Binary alloy on the hcp lattice, with V₁, V₁′, V₄ and Y

The infinite hcp lattice consists of the integer points (x, y, z) with x − y ≡ 0 mod 3 for even z and x − y ≡ 1 mod 3 for odd z, with metric R² = x² + xy + y² + 2z². Each site has an occupation n = 0 or 1, and H = Σ V nᵢnⱼ + Σ Y nᵢnⱼnₖnₗ, counting each pair once, with couplings labelled by symmetry class. A solute atom has n = 1, and a host atom n = 0. Y acts on every image of the regular tetrahedron (2,−1,0), (0,0,0), (1,1,0), (1,0,1) (2 per site).

class | R² | example | pairs per site
1 | 3 | (0,0,0) to (1,1,0), Δz = 0 | 3
1′ | 3 | (0,0,0) to (1,0,1), Δz = ±1 | 3
4 | 9 | (0,0,0) to (2,1,1), Δz = ±1 | 6

Bound the least energy per site E₀ at each concentration θ from 0 to 1, for (V₁, V₁′, V₄, Y) = (10, 3, 2, 4), (10, 5, 1, −5), (10, 8, 1, −5) and (10, 7, −3, −4).

With spatial averages θ = ⟨n⟩, P = ⟨nᵢnⱼ⟩ and U = ⟨nᵢnⱼnₖnₗ⟩, the energy per site is E = 3V₁P₁ + 3V₁′P₁′ + 6V₄P₄ + 2YU. An inequality that holds in every state of a small cluster can be averaged over all the cluster's symmetry images. That makes it a linear constraint on these moments in any configuration, periodic or not. Below, a, b, c, … are the values on a cluster's sites, in order, and brackets give the classes of their pairs. Coexisting domains of two structures attain the chord between their points (θ, E). Kanamori's method proves a chord to be E₀ by writing E minus the chord as a sum of nonnegative terms.

For (10, 3, 2, 4), E = 30P₁ + 9P₁′ + 12P₄ + 8U. A search of periodic cells suggests these structures, with moments (θ, P₁, P₁′, P₄, U):
I: the pure host; (0, 0, 0, 0, 0); E = 0
II: solute atoms only at (0,0,0), (0,2,1), with periods (0,0,2), (2,2,0), (−2,4,0) (8-site cell, D0₁₉ order); (1/4, 0, 0, 0, 0); E = 0
III: solute atoms only where y ≡ 0 mod 3 (6-site cell, space group Cmcm); (1/3, 0, 1/9, 1/9, 0); E = 7/3
IV: solute atoms only where x + y ≡ 0 mod 2 (4-site cell, B19 order); (1/2, 1/6, 1/6, 1/6, 0); E = 17/2
V: host atoms only where x ≡ 0 mod 3 (6-site cell, space group Cmcm); (2/3, 1/3, 4/9, 4/9, 0); E = 58/3
VI: host atoms only at (0,0,0), (0,2,1), with periods (0,0,2), (2,2,0), (−2,4,0) (8-site cell, D0₁₉ order); (3/4, 1/2, 1/2, 1/2, 0); E = 51/2
VII: the pure solute; (1, 1, 1, 1, 1); E = 59

Chord I–II is exact, as E = 30P₁ + 9P₁′ + 12P₄ + 8U ≥ 0.
On the tetrahedron a (0,0,0), b (1,1,0), c (−1,2,0), d (0,−1,1) [ab, ac, bc in class 1; ad in 1′; bd, cd in 4], the integer N = a+b+c+d has ⟨N⟩ = 4θ and ⟨N²⟩ = 4θ + 6P₁ + 2P₁′ + 4P₄, so (N−1)(N−2) ≥ 0 gives L₁ = 1 − 4θ + 3P₁ + P₁′ + 2P₄ ≥ 0.
On the regular tetrahedron a (2,−1,0), b (0,0,0), c (1,1,0), d (1,0,1) [ab, ac, bc in 1; ad, bd, cd in 1′], N = a+b+c+d has ⟨N⟩ = 4θ and ⟨N²⟩ = 4θ + 6P₁ + 6P₁′, so (N−1)(N−2) ≥ 0 gives L₂ = 1 − 4θ + 3P₁ + 3P₁′ ≥ 0.
Chord II–III is exact, as E − (28θ − 7) = 6L₁ + L₂ + 9P₁ + 8U ≥ 0.
On (0,0,0), (1,1,0), (−1,2,0) [all pairs in class 1], (a+b+c−1)(a+b+c−2) ≥ 0 gives L₃ = 1 − 3θ + 3P₁ ≥ 0.
Chord III–IV is exact, as E − (37θ − 10) = 6L₁ + L₂ + 3L₃ + 8U ≥ 0.
On the sites of L₁, N = a+b+c+d has ⟨N⟩ = 4θ and ⟨N²⟩ = 4θ + 6P₁ + 2P₁′ + 4P₄, so (N−2)(N−3) ≥ 0 gives L₄ = 3 − 8θ + 3P₁ + P₁′ + 2P₄ ≥ 0.
On the sites of L₂, N = a+b+c+d has ⟨N⟩ = 4θ and ⟨N²⟩ = 4θ + 6P₁ + 6P₁′, so (N−2)(N−3) ≥ 0 gives L₅ = 3 − 8θ + 3P₁ + 3P₁′ ≥ 0.
Chord IV–V is exact, as E − (65θ − 24) = 3L₃ + 6L₄ + L₅ + 8U ≥ 0.
On (0,0,0), (1,1,0) [in class 1], L₆ = ⟨(1−a)(1−b)⟩ = 1 − 2θ + P₁ ≥ 0.
Chord V–VI is exact, as E − (74θ − 30) = 6L₄ + L₅ + 9L₆ + 8U ≥ 0.
On (0,0,0), (2,1,1) [in class 4], L₇ = ⟨(1−a)(1−b)⟩ = 1 − 2θ + P₄ ≥ 0.
On (0,0,0), (1,0,1) [in class 1′], L₈ = ⟨(1−a)(1−b)⟩ = 1 − 2θ + P₁′ ≥ 0.
On the regular tetrahedron a (2,−1,0), b (0,0,0), c (1,1,0), d (1,0,1), add these lines, whose means follow the arrows:
  2(a + b + c) → 6θ
  −2(ab + ac + bc) → −6P₁
  −(ad + bd + cd) → −3P₁′
  3abcd → 3U
Over 2⁴ states the least sum is 0, so L₉ = 2θ − 2P₁ − P₁′ + U ≥ 0.
Chord VI–VII is exact, as E − (134θ − 75) = 46L₆ + 12L₇ + 17L₈ + 8L₉ ≥ 0.

The formation energies E − 59θ are −59/4 (II), −52/3 (III), −21 (IV), −20 (V) and −75/4 (VI). A linear program at fixed θ also bounds E₀, starting from the range that the one-site moment leaves each term alone (Fréchet's inequalities). The table gives its bound at the θ of II, III, IV, V and VI as larger clusters are admitted, and the worst gap there, relative to the 183/32 by which VI beats a random arrangement with the same θ, which has E = 999/32.

θ | 1/4 | 1/3 | 1/2 | 2/3 | 3/4 | gap
each term alone (Fréchet) | 0 | 0 | 0 | 17 | 51/2 | 149%
plus L on ≤ 3 sites | 0 | 0 | 5 | 17 | 51/2 | 61%
plus L on ≤ 4 sites | 0 | 7/3 | 17/2 | 58/3 | 51/2 | 0

For (10, 5, 1, −5), E = 30P₁ + 15P₁′ + 6P₄ − 10U. The candidates are:
I: θ = 0, E = 0
II: θ = 1/4, E = 0
III: θ = 1/3, E = 7/3
IV: θ = 1/2, E = 17/2
VIII: host atoms only where x − y ≡ 0, 7 mod 9 (6-site cell, space group Cmcm); (2/3, 4/9, 4/9, 1/3, 1/3); E = 56/3
VII: θ = 1, E = 41

On the regular tetrahedron a (2,−1,0), b (0,0,0), c (1,1,0), d (1,0,1) [ab, ac, bc in class 1; abcd in U], ⟨3abc(1−d) + ab(1−c) + ac(1−b) + bc(1−a)⟩ = 3P₁ − 3U, so L₁₀ = P₁ − U ≥ 0.
Chord I–II is exact, as E = 10L₁₀ + 20P₁ + 15P₁′ + 6P₄ ≥ 0.
On the sites of L₉, add:
  −(a + b + c + d) → −4θ
  ab + ac + bc → 3P₁
  ad + bd + cd → 3P₁′
  −3abcd → −3U
Over 2⁴ states the least sum is −1, so L₁₁ = 1 − 4θ + 3P₁ + 3P₁′ − 3U ≥ 0.
Chord II–III is exact, as E − (28θ − 7) = 3L₁ + (11/3)L₂ + 9L₁₀ + (1/3)L₁₁ ≥ 0.
Chord III–IV is exact, as E − (37θ − 10) = 3L₁ + (2/3)L₂ + 3L₃ + (10/3)L₁₁ ≥ 0.
On the sites of L₁₀, L₁₂ = ⟨abc(1−d) + (1−a)(1−b)(1−c)⟩ = 1 − 3θ + 3P₁ − U ≥ 0.
On the regular tetrahedron a (2,−1,0), b (0,0,0), c (1,1,0), d (1,0,1) [ab, ac, bc in 1; ad, bd, cd in 1′; abcd in U], L₁₃ = ⟨a(1−b)(1−c)(1−d) + (1−a)(1−c)(1−d) + (1−a)(1−b)(1−d) + (1−a)(1−b)(1−c)⟩ = 3 − 8θ + 3P₁ + 3P₁′ − U ≥ 0.
On a (2,−1,0), b (0,0,0), c (−2,1,0), d (1,1,0), e (−1,2,0), f (0,3,0), g (1,0,1), k (−1,1,1), l (0,2,1), add:
  −3(a + c + f) − 4(b + d + e) − 6(g + k + l) → −39θ
  2(bd + be + de + gk + gl + kl) + ab + ad + bc + ce + df + ef → 18P₁
  ag + bg + bk + ck + dg + dl + ek + el + fl → 9P₁′
  ak + al + cg + cl + fg + fk → 6P₄
  −2(abdg + bcek + defl) → −6U
Over 2⁹ states the least sum is −14, so L₁₄ = 14 − 39θ + 18P₁ + 9P₁′ + 6P₄ − 6U ≥ 0.
Chord IV–VIII is exact, as E − (61θ − 22) = 2L₁₂ + 2L₁₃ + L₁₄ ≥ 0.
Chord VIII–VII is exact, as E − (67θ − 26) = 6L₇ + 5L₁₂ + 5L₁₃ ≥ 0.
The formation energies E − 41θ are −41/4 (II), −34/3 (III), −12 (IV) and −26/3 (VIII).

For (10, 8, 1, −5), E = 30P₁ + 24P₁′ + 6P₄ − 10U. The candidates are:
I: θ = 0, E = 0
II: θ = 1/4, E = 0
IV: θ = 1/2, E = 10
VIII: θ = 2/3, E = 68/3
VII: θ = 1, E = 50

Chord I–II is exact, as E = 10L₁₀ + 20P₁ + 24P₁′ + 6P₄ ≥ 0.
Chord II–IV is exact, as E − (40θ − 10) = 3L₁ + (11/3)L₂ + (10/3)L₁₁ ≥ 0.
On the sites of L₁₄, add:
  −4(a + c + f) − 6(b + d + e) − 8(g + k + l) → −54θ
  2(bd + be + de + gk + gl + kl) + ab + ad + bc + ce + df + ef → 18P₁
  2(ag + bg + bk + ck + dg + dl + ek + el + fl) → 18P₁′
  ak + al + cg + cl + fg + fk → 6P₄
  −2(abdg + bcek + defl) → −6U
Over 2⁹ states the least sum is −20, so L₁₅ = 10 − 27θ + 9P₁ + 9P₁′ + 3P₄ − 3U ≥ 0.
Chord IV–VIII is exact, as E − (76θ − 28) = 4L₁₃ + (2/3)L₁₄ + (2/3)L₁₅ ≥ 0.
Chord VIII–VII is exact, as E − (82θ − 32) = 6L₇ + 2L₁₂ + 8L₁₃ ≥ 0.
The formation energies E − 50θ are −25/2 (II), −15 (IV) and −32/3 (VIII).

For (10, 7, −3, −4), E = 30P₁ + 21P₁′ − 18P₄ − 8U. The candidates are:
I: θ = 0, E = 0
IX: solute atoms only where 4x − y ≡ 0, 7 mod 18 (12-site cell, space group P2₁/m); (1/6, 0, 0, 1/12, 0); E = −3/2
X: solute atoms only where y + 2z ≡ 0 mod 4 (8-site cell, space group Pmmn); (1/4, 0, 0, 1/12, 0); E = −3/2
XI: solute atoms only where x − y ≡ 0, 4 mod 9 (6-site cell, space group Cmcm); (1/3, 1/9, 0, 2/9, 0); E = −2/3
XII: solute atoms only where y + 2z ≡ 0, 1 mod 4 (8-site cell, space group Pnma); (1/2, 1/6, 1/6, 1/3, 0); E = 5/2
VII: θ = 1, E = 25

On (0,0,0), (−1,2,0), (2,1,1) [ab in 1; ac, bc in 4], (a+b−c)(a+b−c−1) ≥ 0 gives L₁₆ = θ + P₁ − 2P₄ ≥ 0.
Chord I–IX is exact, as E + 9θ = 8L₁₀ + 9L₁₆ + 13P₁ + 21P₁′ ≥ 0.
On a (0,0,0), b (1,1,0), c (−1,2,0), d (0,3,0), e (1,0,1), f (−1,1,1), g (2,1,1), k (0,2,1), add:
  6(d + g) − 2(a + b + c + e + f + k) → 0
  8(ac + ef) + 3(cd + eg) + 2(ab + bc + ek + fk) → 30P₁
  8af + 5(ae + cf) + 2(be + bk + ck) → 24P₁′
  −6(ag + cg + de + df) → −24P₄
  2(ak + bf + ce) − 6dg → 0, in a further class 2, with R² = 6
  −3(bcdk + begk) → −6U
Over 2⁸ states the least sum is −2, so L₁₇ = 1 + 15P₁ + 12P₁′ − 12P₄ − 3U ≥ 0.
Chord IX–X is exact, as E + 3/2 = (7/2)L₁₀ + (3/2)L₁₇ + 4P₁ + 3P₁′ ≥ 0.
On a (2,−1,0), b (0,0,0), c (3,0,0), d (1,1,0), e (−1,2,0), f (2,2,0), g (0,3,0), k (3,−1,1), l (1,0,1), m (−1,1,1), o (2,1,1), p (0,2,1), r (1,3,1), add:
  −2d → −2θ
  2(ac + be + fg) + ab + ad + bd + cd + cf + de + df + dg + eg + kl + ko + lm + lo + lp + mp + op + or + pr → 24P₁
  ak + al + bl + bm + ck + co + dl + do + dp + em + ep + fo + fr + gp + gr → 15P₁′
  −(am + bk + cr + er + fk + gm) − 2(ap + bo + cp + eo + fl + gl) → −18P₄
  −5(abdl + cdfo + degp) → −15U
Over 2¹³ states the least sum is −2, so L₁₈ = 2 − 2θ + 24P₁ + 15P₁′ − 18P₄ − 15U ≥ 0.
Chord X–XI is exact, as E − (10θ − 4) = 2L₂ + L₁₈ + 7U ≥ 0.
Chord XI–XII is exact, as E − (19θ − 7) = (13/3)L₂ + (8/3)L₁₁ + 9L₁₆ ≥ 0.
Chord XII–VII is exact, as E − (45θ − 20) = (1/2)L₁₁ + (13/2)L₁₃ + 9L₁₆ ≥ 0.
The formation energies E − 25θ are −17/3 (IX), −31/4 (X), −9 (XI) and −10 (XII). At θ = 1/2 the linear program's bound, with Fréchet's inequalities always kept, drops from 5/2 to 47/20 without L₁₁ and 1 without L₁₆. No other single L matters there.

The searches whose results were kept took 2 s.